Carrying a lower bound's operators from one molecule to another: 5 electrons in 5 orbitals of the radical cation of nitrosyl fluoride with its O–N bond stretched to 1.75 Å

FNO⁺, the radical cation of nitrosyl fluoride (SMILES O=NF), with its O–N bond stretched from 1.11 to 1.75 Å. It lies in the xy plane. We keep 5 electrons in 5 atom-centred combinations of ROHF/cc-pVDZ orbitals of the doublet, and freeze the other 18. They are 1 = p(O→N), 2 = sp(N→O), 3 = pz(O), 4 = p(O), 5 = pz(N).

Let a_p and b_p remove an up and a down electron from orbital p, and E_pq = a_p†a_q + b_p†b_q. Then H = Σ h_pq E_pq + ½ Σ (pq|rs) (E_pq E_rs − δ_qr E_ps) is defined by these rounded integrals, with h_pq = h_qp and (pq|rs) = (qp|rs) = (rs|pq). Any others are set to zero. That can drop small repulsion integrals, apart from their mean field, which we add to h. With that and the rounding, this H is only a model of the active space. Energies are in millihartree.
h11 = −3486, h22 = −2637, h33 = −3417, h44 = −3443, h55 = −2196, h12 = −185, h14 = −4, h24 = 1, h35 = −34
(11|11) = 822, (11|22) = 383, (11|33) = 740, (11|44) = 751, (11|55) = 303, (22|22) = 846, (22|33) = 336, (22|44) = 338, (22|55) = 656, (33|33) = 830, (33|44) = 757, (33|55) = 275, (44|44) = 854, (44|55) = 277, (55|55) = 687
(12|12) = 8, (13|13) = 44, (14|14) = 44, (25|25) = 50, (34|34) = 42
(11|12) = −5, (11|14) = 3, (11|35) = −3, (22|12) = 11, (22|24) = −4, (33|12) = −9, (33|14) = 4, (33|35) = −6, (44|12) = −10, (44|14) = 5, (44|35) = −5, (55|12) = −2, (55|14) = 3, (55|35) = −6
(12|35) = 2, (13|25) = 5, (23|25) = 3, (25|45) = −2

E₀ is the lowest energy of this finite-basis H for 5 electrons with total spin 1/2. ⟨H⟩ is linear in the moments γ_pq = ⟨E_pq⟩ and Γ(pq|rs) = ⟨E_pq E_rs⟩ − δ_qr γ_ps, the spin-free one- and two-electron reduced density matrices (RDMs). As H is real, we can take the state to be real, with γ_pq = γ_qp and Γ(pq|rs) = Γ(rs|pq) = Γ(qp|sr). Minimizing ⟨H⟩ over all values of the moments that meet a chosen set of necessary conditions is a semidefinite program, and gives a lower bound (the variational 2-RDM method, or bootstrap).

Our operators are the excitations E_pq, the triplet excitations M_pq = √6 b_p†a_q, the singlet pairs S_pq = b_q a_p + b_p a_q, the triplet pairs T_pq = √6 a_q a_p, the hole pairs S† and T†, and c_p = √2 a_p and c†. The square roots only clear fractions. Averaging a state over all directions of its spin leaves γ and Γ unchanged, so we always do so, for trial states too. Then γ and Γ determine the averages of our operators' products. Normal ordering gives
⟨M_pq†M_rs⟩ = 3δ_pr γ_qs − Γ(qp|rs) − 2Γ(qs|rp)

The N-representability conditions that we impose are:
- Sum rules, two for the number of electrons and one for the total spin: Σ γ_pp = 5, Σ_r Γ(pq|rr) = 4γ_pq and Σ Γ(pq|qp) = −4.
- Box bounds: 0 ≤ γ_pp ≤ 2, 0 ≤ Γ(pp|qq) ≤ 4, and any other γ is within ±1 and Γ within ±2.
- ⟨A†A⟩ ≥ 0 for each single operator A above.
- The square O†O has ⟨O†O⟩ ≥ 0 for every real combination O of the operators in a chosen basis, so that their moment matrix ⟨A†B⟩ is positive semidefinite. It has a block for each type of operator, and the constant 1 counts as type E. Complete blocks give the P (S, T), Q (S†, T†) and G (E, M) conditions.

This H is small enough to diagonalize, so we do that first. To make a trial state, we take the main kets of the exact lowest state, and optimize and round their amplitudes. This trial state, which we don't normalize, gives an upper bound. In its kets, pq creates the singlet pair a_p†b_q† + a_q†b_p†, pp creates a_p†b_p†, and a lone p creates a_p†.
ψ = 50|12 33 4⟩ + 40|22 33 4⟩ + 33|12 35 4⟩ + 31|11 35 4⟩ + 21|11 33 4⟩ + 9|22 35 4⟩ + 8|11 34 5⟩ + 7|12 34 5⟩ + 7|14 33 2⟩ + 5|11 55 4⟩ + 5|13 25 4⟩ + 4|14 35 2⟩ + 2|12 55 4⟩
Its energy is U ≈ −10864.812. The orbitals hold 1.02, 0.98, 1.58, 1.00 and 0.42 electrons. By the gap we mean U minus the lower bound, and by a gain or loss a rise or fall of the lower bound. We also solve with complete blocks beforehand, and use that bound and E₀ to judge our progress and decide when to stop.

We start from 60 operators, and add 5 by a quick search that, after each solve, takes the candidate with the highest estimated gain per operator. That gives this basis:
Complete blocks: M, S†, T, T†
Block E: 1, E22, E33, E44, E55
The bound is then −11028.0.

At each step we look for single operators or small groups that would rule out the current minimizer, and shortlist them, mainly by cheap estimates that use ψ. We try each candidate by solving again, and keep the one that raises the bound most per operator. Those that we show or work through are picked afterwards: the winner, and a sample that favours large gains and violations. Choices are made before rounding, and ties or very near ties are broken arbitrarily. Gains, losses and computed bounds follow from the rounded gaps, so a very small gain or loss shows as zero. Moments, matrix entries, weights and other diagnostics are each rounded from unrounded values, so they can disagree in the last digits, or show as zero when small. Numbers are computed in floating point unless they are called proved. Proved bounds are rounded outwards, and the windows between them come from the printed numbers, as do percentages. By the minimizer we mean the optimal moments, taken near their analytic centre if they aren't unique.

In tables, O combines the new operators, and perhaps some already in the basis, so that its square has a negative average at the minimizer.

Steps 1 to 4, showing only what we keep:
step | gap | add | O | ⟨O†O⟩ | in ψ | gain
1 | 163.2 | E12 | E22 − E33 + 0.5 E12 | −0.27 | 0.16 | 61.9
2 | 101.3 | E21 | E22 − 0.9 E44 + 0.8 E55 − 0.6 E21 | −0.32 | 0.12 | 47.7
3 | 53.6 | E35 | E35 + 0.9 E55 − 0.8 E33 − 0.8 E44 + 0.7 E22 | −0.48 | 0.25 | 3.9
4 | 49.7 | E53 | E22 + 0.7 E55 − 0.6 E44 − 0.5 E33 + 0.4 E12 − 0.4 E53 | −0.092 | 0.14 | 6.6

With 4 operators added, the gap is 43.1. We stop here, and accept this gap against the 24.87 that complete blocks would leave. We try removing each operator in turn, and drop 19 that add little. We keep these, with a gap of 46.3:
Block E: 1, E12, E21, E22, E33, E35, E44, E53, E55
Block M: all but M14, M24, M34, M41 and M53
Block S†: all but S23† and S45†
Block T: T15, T23, T25, T34, T45
Block T†: T12†, T24†, T35†

The dual solution is a certificate: it writes ⟨H⟩ as the bound plus nonnegative terms, such as weighted squares. A term's slack is its value in ψ, so the slacks add up to the gap and show where the bound, or ψ, falls short. In a tight certificate, an operator's square can therefore have a large weight only if the operator nearly annihilates ψ. A certificate's split into squares isn't unique, so squares that we quote in different places can come from different splits.

The sum-of-squares certificate for the conditions that we chose, rounded to rational numbers and verified in exact arithmetic, proves E₀ ≥ −10911.1. These are some of its main squares:
weight | operator | slack
458 | E22 + 0.82 E55 + 0.28 E12 − 1.59 + … | 12.4
24 | M12 + 0.72 M22 − 0.53 M21 − 0.28 M11 + … | 3.3
9.1 | M25 + 0.68 M15 − 0.58 M52 + 0.43 M51 + … | 2.9
6.3 | M22 + 0.91 M11 − 0.36 M55 − 0.3 M33 + … | 1.3
To see why M12 and M22 go together, note that M12|22 33 4⟩ = −M22|12 33 4⟩. These kets have amplitudes 40 and 50 in ψ, so they cancel in M12 + 0.8 M22. Its square averages to 0.23 in ψ, against 1.0 for M12 alone.
The operator M52 − M51 takes an electron from the antibonding combination of sp(N→O) and p(O→N), φ2 − φ1 (where φ_p is orbital p), which holds only 0.14 electrons. So its square averages to only 0.54 in ψ, against 2.6 for M52 alone.
The sum M11 + M22 is √6 times the spin-lowering operator of p(O→N) and sp(N→O) together, whose spins largely cancel: its square averages to 0.14 in ψ, against 2.0 for M22 alone.

With the trial state, we have proved −10911.1 ≤ E₀ ≤ −10864.8, a window of 46.3. Our earlier diagonalization gave E₀ ≈ −10867.5, so the lower bound is off by 43.6 and the upper by 2.7.

The next molecule: Cr(O)H₂⁻, trigonal planar at the metal. It lies in the yz plane. Bond lengths in Å: Cr–H3 1.65. We keep 5 electrons in 5 atom-centred combinations of ROHF/def2-SVP orbitals of the doublet, and freeze the other 30. They are 1 = dxz(Cr), 2 = px(O), 3 = sd(Cr→H3), 4 = dxy(Cr), 5 = s(H3). We choose molecules whose active orbitals, when localized, have the same pattern of σ and π bonds, if any. We number each one's orbitals to match the last as well as we can, by their integrals and mean-field density, and carry each operator over by those numbers. H now has these integrals:
h11 = −1645, h22 = −1568, h33 = −1396, h44 = −1651, h55 = −1424, h12 = −59, h14 = 12, h24 = −5, h35 = −126
(11|11) = 740, (11|22) = 323, (11|33) = 511, (11|44) = 711, (11|55) = 303, (22|22) = 734, (22|33) = 308, (22|44) = 303, (22|55) = 200, (33|33) = 430, (33|44) = 530, (33|55) = 301, (44|44) = 803, (44|55) = 314, (55|55) = 625
(12|12) = 6, (13|13) = 17, (14|14) = 30, (15|15) = 2, (23|23) = 5, (34|34) = 19, (35|35) = 16, (45|45) = 3
(11|12) = −27, (11|35) = −23, (22|12) = −2, (22|35) = −34, (33|12) = −15, (33|14) = −6, (33|35) = −13, (44|12) = −27, (44|35) = −23, (55|12) = −7, (55|14) = −7, (55|24) = 4, (55|35) = 25
(13|15) = −2, (13|34) = −2, (13|45) = −2, (14|24) = −2, (23|25) = −2

As before, we first diagonalize H, solve with complete blocks, and make a trial state:
ψ = 100|22 55 4⟩ + 67|22 35 4⟩ + 48|12 55 4⟩ + 30|22 33 4⟩ + 28|12 35 4⟩ + 11|12 33 4⟩ + 9|11 55 4⟩ + 5|11 35 4⟩ + 4|14 55 2⟩ + 2|11 33 4⟩ + 2|14 35 2⟩ + 2|22 34 5⟩
Its energy is U ≈ −4584.174, and its correlation energy, counted from the determinant of its most occupied natural orbitals, is 12.9. The orbitals hold 0.28, 1.72, 0.51, 1.00 and 1.49 electrons.

With the same 50 operators, the bound is −4612.15 and the gap is 27.98. This is what removing some of them would lose, for the last H and for this one:
operator | loss before | loss now
E35 | 10.8 | 1.48
M13 | 2.7 | 5.0
M35 | 4.0 | 9.1
S12† | 6.7 | 9.4
S35† | 1.2 | 16.4
T15 | 3.4 | 5.4
T23 | 2.7 | 1.16
T35† | 2.2 | 0.04

Steps 1 to 3, showing only what we keep:
step | gap | add | O | ⟨O†O⟩ | in ψ | gain
1 | 27.98 | S11, S44 | S11 + S44 | −2.3 | 0.02 | 12.05
2 | 15.93 | E41 | E41 + 0.7 E44 − 0.6 E33 | −1.4 | 0.38 | 4.31
3 | 11.62 | S33 | S44 + 0.8 S33 | −0.37 | 0.11 | 2.04

If a square averages to −v at the minimizer, forcing it up to zero should raise the bound by about kv²/2, where k is its stiffness. A new operator often gains more than that, since it allows other squares too. One extra solve gives the stiffness of every square: 1/k = gᵀ(∇²Φ)⁻¹g, where g is the gradient of that average with respect to the independent moments, and Φ = −μ Σ log det is the interior-point solver's barrier, summed over the blocks and scalar inequalities, at the central path's point with μ = gap/200.

Step 4. The gap is 9.58. We try 23 candidates, and show 8.
Slack in each block or other part of the certificate, leaving out any that rounds to zero: E 2.6, M 4.0, S 0.6, S† 1.3, T 1.1.
The off-diagonal moments that lower the minimizer's energy most, relative to ψ, are Γ(34|43) = −0.49 (−0.27 in ψ; coefficient 19 in ⟨H⟩, counting every term with this moment), Γ(14|41) = −0.28 (−0.17 in ψ; coefficient 30 in ⟨H⟩) and Γ(13|34) = 0.41 (0.00 in ψ; coefficient −4 in ⟨H⟩).
add | lowest eigenvector of the enlarged matrix | eigenvalue −v | eigenvector's square in ψ | k | kv²/2 | gain
E42 | 0.8 E41 − 0.3 E55 − 0.3 E42 + 0.3 E44 + … | −0.13 | 0.020 | 310 | 2.6 | 1.92
M14, M53 | 0.8 M53 + 0.4 M14 + 0.4 M33 − 0.2 M55 + … | −0.87 | 0.50 | 1.5 | 0.57 | 2.99
M24 | 0.6 M24 + 0.5 M35 − 0.4 M33 + 0.4 M55 + … | −0.23 | 0.16 | 20 | 0.53 | 0.90
M41 | 0.7 M41 + 0.4 M35 + 0.4 M55 − 0.3 M42 + … | −0.66 | 0.25 | 1.8 | 0.39 | 1.01
M53 | 0.8 M53 + 0.4 M33 − 0.3 M22 − 0.2 M55 + … | −0.11 | 0.076 | 300 | 1.8 | 1.84
S34, S45 | S34 − 0.3 S45 | −0.082 | 0.047 | 570 | 1.9 | 1.37
S45† | 0.6 S45† + 0.5 S34† − 0.5 S13† − 0.2 S15† + … | −0.43 | 0.15 | 8.0 | 0.74 | 1.19
T13 | 0.8 T13 + 0.4 T45 − 0.4 T15 − 0.2 T23 + … | −0.34 | 0.32 | 3.8 | 0.22 | 0.42
We keep E42, which moves an electron from px(O) to dxy(Cr). The operator E42 − 2.5 E41 takes an electron from the antibonding combination of px(O) and dxz(Cr), φ2 − 2.5φ1, which holds only 0.014 electrons. So its square averages to only 0.059 in ψ, against 0.89 for E42 alone. The new certificate has E42 in the square of E41 − 0.89 E55 − 0.31 E42 + 1.7 + …, with weight 15, and its cross terms with E42 supply all of the coefficient 8 of Γ(24|55) in ⟨H⟩.

Step 5. The gap is 7.66. We try 22 candidates, and show 8.
Terms with most slack, taking at most one from each block: the square of M22 − 0.69 M21 + 0.68 M55 + 0.63 M35 + … with weight 20 has 1.5; the square of E55 + 0.85 E22 + 0.71 E33 − 2.98 + … with weight 137 has 1.4; the square of S34 with weight 5.7 has 1.4.
(a) The minimizer has Γ(15|34) = 0.46 (0.00 in ψ; coefficient 0 in ⟨H⟩). For A = M41, B = M35, C = M55 and D = M42,
⟨A†A⟩ = 3γ11 − 2Γ(11|44) − Γ(14|41) = 0.58
⟨A†B⟩ = −Γ(14|35) − 2Γ(15|34) = −0.84, ⟨B†B⟩ = 3γ55 − 2Γ(33|55) − Γ(35|53) = 3.07
⟨A†C⟩ = −Γ(14|55) − 2Γ(15|54) = 0.12, ⟨B†C⟩ = −3Γ(35|55) = −2.01, ⟨C†C⟩ = 3γ55 − 3Γ(55|55) = 1.34
⟨A†D⟩ = 3γ12 − 2Γ(12|44) − Γ(14|42) = 1.04, ⟨B†D⟩ = −Γ(24|35) − 2Γ(25|34) = 0.23, ⟨C†D⟩ = −Γ(24|55) − 2Γ(25|54) = −0.15, ⟨D†D⟩ = 3γ22 − 2Γ(22|44) − Γ(24|42) = 2.42
So O = A + 0.7B + 0.7C − 0.4D has ⟨O†O⟩ = −0.73, against 0.23 in ψ.
Adding M41 would give the enlarged matrix the lowest eigenvalue −0.36, whose eigenvector's square has stiffness 2.5, which suggests a gain of 0.16. It gains 0.35.
(b) The minimizer has Γ(34|45) = −0.56 (−0.44 in ψ; coefficient 0 in ⟨H⟩) and Γ(34|43) = −0.51 (−0.27 in ψ; coefficient 19 in ⟨H⟩). For A = M53, B = M33 and C = M44,
⟨A†A⟩ = 3γ33 − 2Γ(33|55) − Γ(35|53) = 0.23
⟨A†B⟩ = −3Γ(33|35) = −0.58, ⟨B†B⟩ = 3γ33 − 3Γ(33|33) = 1.34
⟨A†C⟩ = −2Γ(34|45) − Γ(35|44) = 0.26, ⟨B†C⟩ = −Γ(33|44) − 2Γ(34|43) = 0.51, ⟨C†C⟩ = 3γ44 − 3Γ(44|44) = 2.93
So O = A + 0.5B − 0.2C has ⟨O†O⟩ = −0.10, against 0.11 in ψ.
Adding M53 would give eigenvalue −0.11 and stiffness 600, so we expect 3.6. It gains 2.43.
Gains from other candidates: E34 and E54 → 0.70; M34 → 0.34; S13, S23 and S34 → 0.54; S34 and S45 → 2.17; S55 → 0.29; S45† → 1.01.
We keep M53, which moves an electron from sd(Cr→H3) to s(H3) and flips its spin. The operator M53 + 0.6 M33 puts an electron into the bonding combination of s(H3) and sd(Cr→H3), φ5 + 0.6φ3, which already holds 1.99 electrons. So its square averages to only 0.034 in ψ, against 0.25 for M53 alone. The new certificate has M53 in the square of M53 − 0.36 M55 + 0.36 M33 − 0.19 M35 + …, with weight 63, and its cross terms with M53 supply −136 of the coefficient −252 of γ35 in ⟨H⟩.

Step 6. The gap is 5.23. We try 23 candidates.
Terms with most slack: the square of E55 + 0.69 E33 + 0.65 E22 − 2.87 + … with weight 214 has 1.4; the square of M33 + 0.85 M21 − 0.72 M35 − 0.69 M22 + … with weight 17 has 1.2.
Off the diagonal, the energy is lowered most by Γ(34|43) = −0.36 (−0.27 in ψ; coefficient 19 in ⟨H⟩), Γ(14|41) = −0.22 (−0.17 in ψ; coefficient 30 in ⟨H⟩), Γ(13|34) = 0.32 (0.00 in ψ; coefficient −4 in ⟨H⟩) and Γ(12|44) = 0.698 (0.677 in ψ; coefficient −54 in ⟨H⟩).
As a check, we then solve for each operator not yet in block E, with these gains: E11 → 0.00; E13 → 0.00; E14 → 0.08; E15 → 0.00; E23 → 0.00; E24 → 0.11; E25 → 0.00; E31 → 0.00; E32 → 0.00; E34 → 0.00; E43 → 0.00; E45 → 0.00; E51 → 0.00; E52 → 0.00; E54 → 0.00.
And for each not yet in block M: M14 → 0.39; M24 → 0.38; M34 → 0.89; M41 → 0.54.
And for each not yet in block S: S12 → 0.05; S13 → 0.00; S14 → 0.01; S15 → 0.00; S22 → 0.06; S23 → 0.00; S24 → 0.01; S25 → 0.00; S34 → 0.00; S35 → 0.28; S45 → 0.00; S55 → 0.28.
And for each not yet in block S†: S23† → 0.06; S45† → 0.26.
And for each not yet in block T: T12 → 0.00; T13 → 0.25; T14 → 0.00; T24 → 0.00; T35 → 0.00.
And for each not yet in block T†: T13† → 0.00; T14† → 0.07; T15† → 0.00; T23† → 0.00; T25† → 0.00; T34† → 0.00; T45† → 0.00.
The best of these is also the best of our candidates. We keep M34, which moves an electron from dxy(Cr) to sd(Cr→H3) and flips its spin. The operator M34 + 1.7 M54 puts an electron into the bonding combination of sd(Cr→H3) and s(H3), φ3 + 1.7φ5, which already holds 1.99 electrons. So its square averages to only 0.057 in ψ, against 2.2 for M34 alone. The new certificate has M34 in the square of M54 + 0.55 M34 + 0.42 M31 − 0.16 M32 + …, with weight 5.8, and its cross terms with M34 supply −13 of the coefficient −46 of Γ(35|44) in ⟨H⟩.

With 7 operators added, the gap is 4.34. We stop here, and accept this gap against the 2.253 that complete blocks would leave. We try removing each operator in turn, and drop 10 that add little. We keep these, with a gap of 4.46:
Block E: 1, E12, E21, E22, E33, E35, E41, E42, E44, E53, E55
Block M: all but M14, M24, M25 and M41
Block S: S11, S33, S44
Block S†: all but S13†, S15†, S23†, S25†, S34† and S45†
Block T: T23, T25, T34

The sum-of-squares certificate for the conditions that we chose, rounded to rational numbers and verified in exact arithmetic, proves E₀ ≥ −4588.64. These are some of its main squares:
weight | operator | slack
283 | E55 + 0.48 E33 + 0.47 E22 − 2.42 + … | 1.02
99 | E33 + 0.76 E53 − 0.24 E35 − 1.46 + … | 0.37
32 | M22 − 0.91 M21 + 0.5 M12 − 0.24 M11 + … | 0.83
29 | M33 + 0.41 M55 − 0.38 M35 − 0.07 M11 + … | 0.26
The sum E33 + E55 counts the electrons in sd(Cr→H3) and s(H3) together, and that number fluctuates much less than its parts: its variance is 0 in ψ, against 0.33 for E55 alone.

With the trial state, we have proved −4588.64 ≤ E₀ ≤ −4584.17, a window of 4.47, or 35% of ψ's correlation energy. Our earlier diagonalization gave E₀ ≈ −4584.39, so the lower bound is off by 4.25 and the upper by 0.22.

Here is a summary, with the gap that each H has if we give it the final basis, or complete blocks:
molecule | gap at first | added | dropped | kept | gap then | with the final basis | with complete blocks
1 | 163.2 | 4 | 19 | 50 | 46.3 | 55.4 | 24.87
2 | 27.98 | 7 | 10 | 47 | 4.46 | 4.46 | 2.253